Closed walks for free fermions on an open chain of nine sites

Each site has one fermion mode, and the number of particles is free. Enclose the lowest eigenvalue E₀ of
  (a) H = (−2c₁†c₂ − c₂†c₃ − 2c₃†c₄ − c₄†c₅ − c₅†c₆ − 2c₆†c₇ − c₇†c₈ − 2c₈†c₉ + h.c.)
  (b) H = (−2c₁†c₂ + c₂†c₃ − c₃†c₄ + c₄†c₅ + c₅†c₆ − c₆†c₇ + c₇†c₈ − 2c₈†c₉ + h.c.) − c₁†c₁ − c₂†c₂ + c₃†c₃ − c₄†c₄ + c₅†c₅ − c₆†c₆ + c₇†c₇ − c₈†c₈ − c₉†c₉

Bounds, including intermediate ones, are rounded outwards (lower ones down, upper ones up). Percentages come from the rounded numbers as printed.

(a) Let T be the one-particle matrix. Filling its negative levels gives E₀ = (tr T − S)/2, with S = tr |T|. S is bounded through the traces of powers of T, which are sums over closed walks. Here tr T = 0. Applied to each site's unit vector, T, T² and T³ give
  site 1 (and 9, in another order): (0, −2, 0, 0, 0, 0, 0, 0, 0), (4, 0, 2, 0, 0, 0, 0, 0, 0), (0, −10, 0, −4, 0, 0, 0, 0, 0)
  site 2 (and 8): (−2, 0, −1, 0, 0, 0, 0, 0, 0), (0, 5, 0, 2, 0, 0, 0, 0, 0), (−10, 0, −9, 0, −2, 0, 0, 0, 0)
  site 3 (and 7): (0, −1, 0, −2, 0, 0, 0, 0, 0), (2, 0, 5, 0, 2, 0, 0, 0, 0), (0, −9, 0, −12, 0, −2, 0, 0, 0)
  site 4 (and 6): (0, 0, −2, 0, −1, 0, 0, 0, 0), (0, 2, 0, 5, 0, 1, 0, 0, 0), (−4, 0, −12, 0, −6, 0, −2, 0, 0)
  site 5: (0, 0, 0, −1, 0, −1, 0, 0, 0), (0, 0, 2, 0, 2, 0, 2, 0, 0), (0, −2, 0, −6, 0, −6, 0, −2, 0)
Their squared norms add up to tr T² = 2·4 + 2·5 + 2·5 + 2·5 + 2 = 40, tr T⁴ = 2·20 + 2·29 + 2·33 + 2·30 + 12 = 236 and tr T⁶ = 2·116 + 2·185 + 2·229 + 2·200 + 80 = 1540. By Hölder's inequality, √((tr T²)³/tr T⁴) ≤ S ≤ √(n tr T²) for n sites. That is √(40³/236) ≤ S ≤ √(9·40), or 16.4677 ≤ S ≤ 18.9737.

By the rows' sums of absolute values, every level has a size x between 0 and 3. Sum over the levels a polynomial that is nonnegative there, and whose only odd power is x:
  (x − 2)²(3 − x)(x + 7) = −x⁴ + 33x² − 100x + 84, so S ≤ (−236 + 33·40 + 84·9)/100 = 92/5 = 18.4
  (x² − 4x + 4)²(x² + 8x + 20) = x⁶ − 20x⁴ + 240x² − 512x + 320, so S ≤ (1540 − 20·236 + 240·40 + 320·9)/512 = 2325/128 ≤ 18.1641
  x(x − 2)²(3 − x)(7x² + 49x + 100) = −7x⁶ + 131x⁴ − 1012x² + 1200x, so S ≥ (7·1540 − 131·236 + 1012·40)/1200 = 2543/150 ≥ 16.9533
Finally, E₀ = −S/2.

Hence −9.0821 ≤ E₀ ≤ −8.4766, a gap of 7.1% of the upper bound's depth below the spectrum's mean (at 0). Numerically (uncertified) E₀ ≈ −8.7272, so the lower bound has 59% of the slack.

(b) Here tr T = −3. Applied to each site's unit vector, T, T² and T³ give
  site 1 (and 9): (−1, −2, 0, 0, 0, 0, 0, 0, 0), (5, 4, −2, 0, 0, 0, 0, 0, 0), (−13, −16, 2, 2, 0, 0, 0, 0, 0)
  site 2 (and 8): (−2, −1, 1, 0, 0, 0, 0, 0, 0), (4, 6, 0, −1, 0, 0, 0, 0, 0), (−16, −14, 7, 1, −1, 0, 0, 0, 0)
  site 3 (and 7): (0, 1, 1, −1, 0, 0, 0, 0, 0), (−2, 0, 3, 0, −1, 0, 0, 0, 0), (2, 7, 3, −4, −1, −1, 0, 0, 0)
  site 4 (and 6): (0, 0, −1, −1, 1, 0, 0, 0, 0), (0, −1, 0, 3, 0, 1, 0, 0, 0), (2, 1, −4, −3, 4, −1, −1, 0, 0)
  site 5: (0, 0, 0, 1, 1, 1, 0, 0, 0), (0, 0, −1, 0, 3, 0, −1, 0, 0), (0, −1, −1, 4, 3, 4, −1, −1, 0)
So tr T² = 2·5 + 2·6 + 2·3 + 2·3 + 3 = 37, tr T⁴ = 2·45 + 2·53 + 2·14 + 2·11 + 11 = 257 and tr T⁶ = 2·433 + 2·503 + 2·80 + 2·48 + 45 = 2173. By Hölder's inequality, √(37³/257) ≤ S ≤ √(9·37), or 14.0389 ≤ S ≤ 18.2483.

Now x ≤ 4:
  (x − 2)²(4 − x)(x + 8) = −x⁴ + 44x² − 144x + 128, so S ≤ (−257 + 44·37 + 128·9)/144 = 841/48 ≤ 17.5209
  (2x² − 9x + 8)²(4x² + 36x + 97) = 16x⁶ − 456x⁴ + 6033x² − 11664x + 6208, so S ≤ (16·2173 − 456·257 + 6033·37 + 6208·9)/11664 ≤ 16.8612
  x(2x − 5)²(4 − x)(36x² + 324x + 845) = −144x⁶ + 4504x⁴ − 56325x² + 84500x, so S ≥ (144·2173 − 4504·257 + 56325·37)/84500 ≥ 14.6675
Finally, E₀ = (−3 − S)/2.

Hence −9.9306 ≤ E₀ ≤ −8.8337, a gap of 15% of the upper bound's depth below the spectrum's mean (at −3/2). Numerically E₀ ≈ −9.6618, so the upper bound has 75% of the slack.